Casimir bounds for spins 1 on a polyhedron of 4 triangles and 8 quadrilaterals

All 12 sites have spin s = 1. H = Σ J Sᵢ·Sⱼ over 22 bonds:
J = 1 on the path 1–2–…–12, 1–7, 1–11, 2–4, 2–12, 3–5, 4–7, 5–12, 6–9, 8–10, 8–11, 9–12
Bound E₀, the lowest of its 531,441 energies, by splitting H into solvable pieces.

Bounds are rounded outwards (lower ones down, upper ones up). Gaps, the slack and its shares come from the printed numbers.

If H is a sum of pieces, E₀ is at least the sum of their lowest eigenvalues. S(A) sums the spins on the sites A, so S(A)² = Σ s(s+1) + 2Σ Sᵢ·Sⱼ. Two such spins of sizes a and b, coupled to c (written a ⊗ b → c), have S(A)·S(B) = [c(c+1) − a(a+1) − b(b+1)]/2. Images are under the 4 symmetries generated by (1 6)(2 5)(9 11) and (1 6)(2 9)(3 10)(4 8)(5 11).

Minimizing each bond, E₀ ≥ −22×1×(1 + 1) = −44. That would need S₂·S(1,3,4,12) = −4×2 = −8, below its minimum −5.

A star is a site with some of its neighbours. A linear program shares the couplings among stars:
  0.5 S₂·S(1,3,4,12) ≥ −0.5×1×(4 + 1) = −2.5; likewise S₅·S(3,4,6,12), S₉·S(6,8,10,12) and S₁₁·S(1,8,10,12)
  0.5 S₄·S(2,3,5,7) ≥ −0.5×1×(4 + 1) = −2.5; likewise S₈·S(7,9,10,11)
  0.5 S₇·S(1,4,6,8) ≥ −0.5×1×(4 + 1) = −2.5
  0.5 S₁₂·S(2,5,9,11) ≥ −0.5×1×(4 + 1) = −2.5
  0.5 S₁·S(2,7,11) ≥ −0.5×1×(3 + 1) = −2; likewise S₆·S(5,7,9)
  0.5 S₃·S(2,4,5) ≥ −0.5×1×(3 + 1) = −2; likewise S₁₀·S(8,9,11)
Pairs in several pieces get their full J: 2×0.5 = 1 on 1–2, 1–7, 2–3, 2–4, 2–12, 3–4, 4–7 (and pairs equivalent by symmetry). So E₀ ≥ −4×2.5 − 2×2.5 − 2.5 − 2.5 − 2×2 − 2×2 = −28. No weights do better: ⟨Sᵢ·Sⱼ⟩ = −1.25 on 1–2, 1–11, 2–3, 2–4, 2–12, 3–5, 4–5, 5–6, 5–12, 6–9, 8–9, 8–11, 9–10, 9–12, 10–11, 11–12; −1.5 on 1–7, 3–4, 6–7, 8–10; −1 on 4–7, 7–8 obeys all such inequalities at this energy. But it makes S(2,3,4)² = 6 + 2×(−2×1.25 − 1.5) = −2, below its minimum 0.

Adding triangles:
  0.5 S₂·S(1,3,4,12) ≥ −0.5×1×(4 + 1) = −2.5; likewise S₅·S(3,4,6,12), S₉·S(6,8,10,12) and S₁₁·S(1,8,10,12)
  S₇·S(1,4,6,8) ≥ −1×(4 + 1) = −5
  0.5 S₁₂·S(2,5,9,11) ≥ −0.5×1×(4 + 1) = −2.5
  0.5 S₁·S(2,11) ≥ −0.5×1×(2 + 1) = −1.5; likewise S₆·S(5,9)
  0.25 S(2,3,4)² ≥ 0; likewise S(3,4,5)², S(8,9,10)² and S(8,10,11)²
Pairs in several pieces get their full J: 2×0.5 = 1 on 1–2, 2–3, 2–4, 2–12, 3–4 (and pairs equivalent by symmetry). Subtract the squares' s(s+1) terms, 3×2 = 6. So E₀ ≥ −4×2.5 − 5 − 2.5 − 2×1.5 − 6 = −26.5. Bicliques such as S(2,5)·S(3,4,12) gain nothing.

S(A)², S(B)² and S(A)·S(B) commute, so mixed pieces are solvable too, bonded or not:
  (8/9) S₂·S(1,3,4,12) + (1/9) S(1,3,4,12)² is least at 1 ⊗ 4 → 3: (8/9)×(−5) + (1/9)×20 = −20/9 [4 images]
  S₇·S(1,4,6,8) ≥ −1×(4 + 1) = −5
  −(2/9) S₁₂·S(1,2,3,4) + (1/18) S(1,2,3,4)² is least at 1 ⊗ 2 → 3: −(2/9)×2 + (1/18)×6 = −1/9 [4 images]
  (1/3) S₁₂·S(2,5,9,11) ≥ −(1/3)×1×(4 + 1) = −5/3
  −(1/3) S₁·S₃ ≥ −(1/3)×1×1 = −1/3; likewise S₁·S₁₀, S₃·S₆ and S₆·S₁₀
  −(1/3) S₁·S₄ ≥ −(1/3)×1×1 = −1/3; likewise S₁·S₈, S₄·S₆ and S₆·S₈
  (1/3) S₃·S₄ ≥ −(1/3)×1×(1 + 1) = −2/3; likewise S₈·S₁₀
Pairs in several pieces get their full J: 8/9 + 1/9 = 1 on 1–2, 2–3, 2–4; 2/9 + 1/9 − 1/3 = 0 on 1–3, 1–4; 2×2/9 − 2×2/9 = 0 on 1–12, 3–12, 4–12; 8/9 + 1/3 − 2/9 = 1 on 2–12; 1/3 + 2×2/9 + 2×1/9 = 1 on 3–4 (and pairs equivalent by symmetry). Subtract the squares' s(s+1) terms, (8/3)×2 = 16/3. So E₀ ≥ −4×20/9 − 5 − 4×1/9 − 5/3 − 4×1/3 − 4×1/3 − 2×2/3 − 16/3 = −76/3.

Any state's mean energy bounds E₀ from above. A collinear state with 2, 5, 7, 9, 11 down frustrates 3–4, 8–10 and gives −20×1 + 2×1 = −18. In a coupled state Sᵢ acts as gᵢS(A) (projection theorem), with g = 1 at first. Joining A to B adds the energy K times the product S(A)·S(B), where K = Σ J gᵢgⱼ over the bonds between them:
  Align S(1,4,6,8) to 4: g = 1/4.
  Align S(2,5) to 2: g = 1/2.
  Align S(3,12) to 2: g = 1/2.
  Align S(9,11) to 2: g = 1/2.
  S(1,4,6,8) with S₇, 4 ⊗ 1 → 3: product (12 − 20 − 2)/2 = −5, K = 4×1×(1/4) = 1, energy −5; g scales by (20 − 5)/12 = 5/4 and −1/4.
  S(1,4,6,7,8) with S(3,12), 3 ⊗ 2 → 5: product (30 − 12 − 6)/2 = 6, K = 1×(5/16)×(1/2) = 5/32, energy 0.9375; g scales by (12 + 6)/30 = 3/5 and 2/5.
  S(1,3,4,6,7,8,12) with S(2,5), 5 ⊗ 2 → 3: product (12 − 30 − 6)/2 = −12, K = 4×1×(3/16)×(1/2) + 4×1×(1/5)×(1/2) = 0.775, energy −9.3; g scales by (30 − 12)/12 = 3/2 and −1/2.
  S(1…8,12) with S₁₀, 3 ⊗ 1 → 4: product (20 − 12 − 2)/2 = 3, K = 1×(9/32) = 9/32, energy 27/32; g scales by (12 + 3)/20 = 3/4 and 1/4.
  S(1…8,10,12) with S(9,11), 4 ⊗ 2 → 2: product (6 − 20 − 6)/2 = −10, K = 4×1×(27/128)×(1/2) + 2×1×(1/4)×(1/2) + 2×1×(9/40)×(1/2) = 287/320, energy −287/32.
So E₀ ≤ −5 + 0.9375 − 9.3 + 27/32 − 287/32 = −21.4875, with S = 2.

method | certified E₀ | relative gap to −22.367
22 bonds | ≥ −44.000 | 96.7%
+ 104 stars | ≥ −28.000 | 25%
+ 4 triangles | ≥ −26.500 | 18%
+ 14 bicliques | ≥ −26.500 | 18%
20 pieces as above | ≥ −25.334 | 13%
best mixed pieces found on pairs, ≤ 6 connected sites, stars or bicliques (0.2 s) | ≥ −23.923 | 7.0%
SDP, ⟨O†O⟩ ≥ 0 for O linear in the spins (25 moments, <0.1 s) | ≥ −36.001 | 61%
SDP, O quadratic (660 moments, 0.5 s) | ≥ −22.544 | 0.79%
collinear | ≤ −18.000 | 20%
coupled | ≤ −21.487 | 3.9%
matrix-product state (80 multiplets kept, S = 2, 2 s) | ≤ −22.367 | 0

Uncertified ⟨Sᵢ·Sⱼ⟩, averaged over images, in the matrix-product state (coupled state in brackets): −1.204 (−1.090) on 1–2, −1.184 (−1.250) on 1–7, −1.260 (−1.225) on 2–3, −1.214 (−1.090) on 2–4, −1.159 (−1.163) on 2–12, 0.932 (0.891) on 3–4, −1.255 (−1.250) on 4–7. The last split's slack, −22.367 + 25.334 = 2.967, divides among its pieces by how far their means in that state (from unrounded correlations) exceed their minima:
piece | mean | minimum | share with images
(1/3) S₃·S₄ | 0.31 | −2/3 | 66%
−(2/9) S₁₂·S(1,2,3,4) + (1/18) S(1,2,3,4)² | −0.023 | −1/9 | 12%
(8/9) S₂·S(1,3,4,12) + (1/9) S(1,3,4,12)² | −2.170 | −20/9 | 7%
−(1/3) S₁·S₃ | −0.298 | −1/3 | 5%
S₇·S(1,4,6,8) | −4.88 | −5 | 4%
(1/3) S₁₂·S(2,5,9,11) | −1.55 | −5/3 | 4%
−(1/3) S₁·S₄ | −0.317 | −1/3 | 2%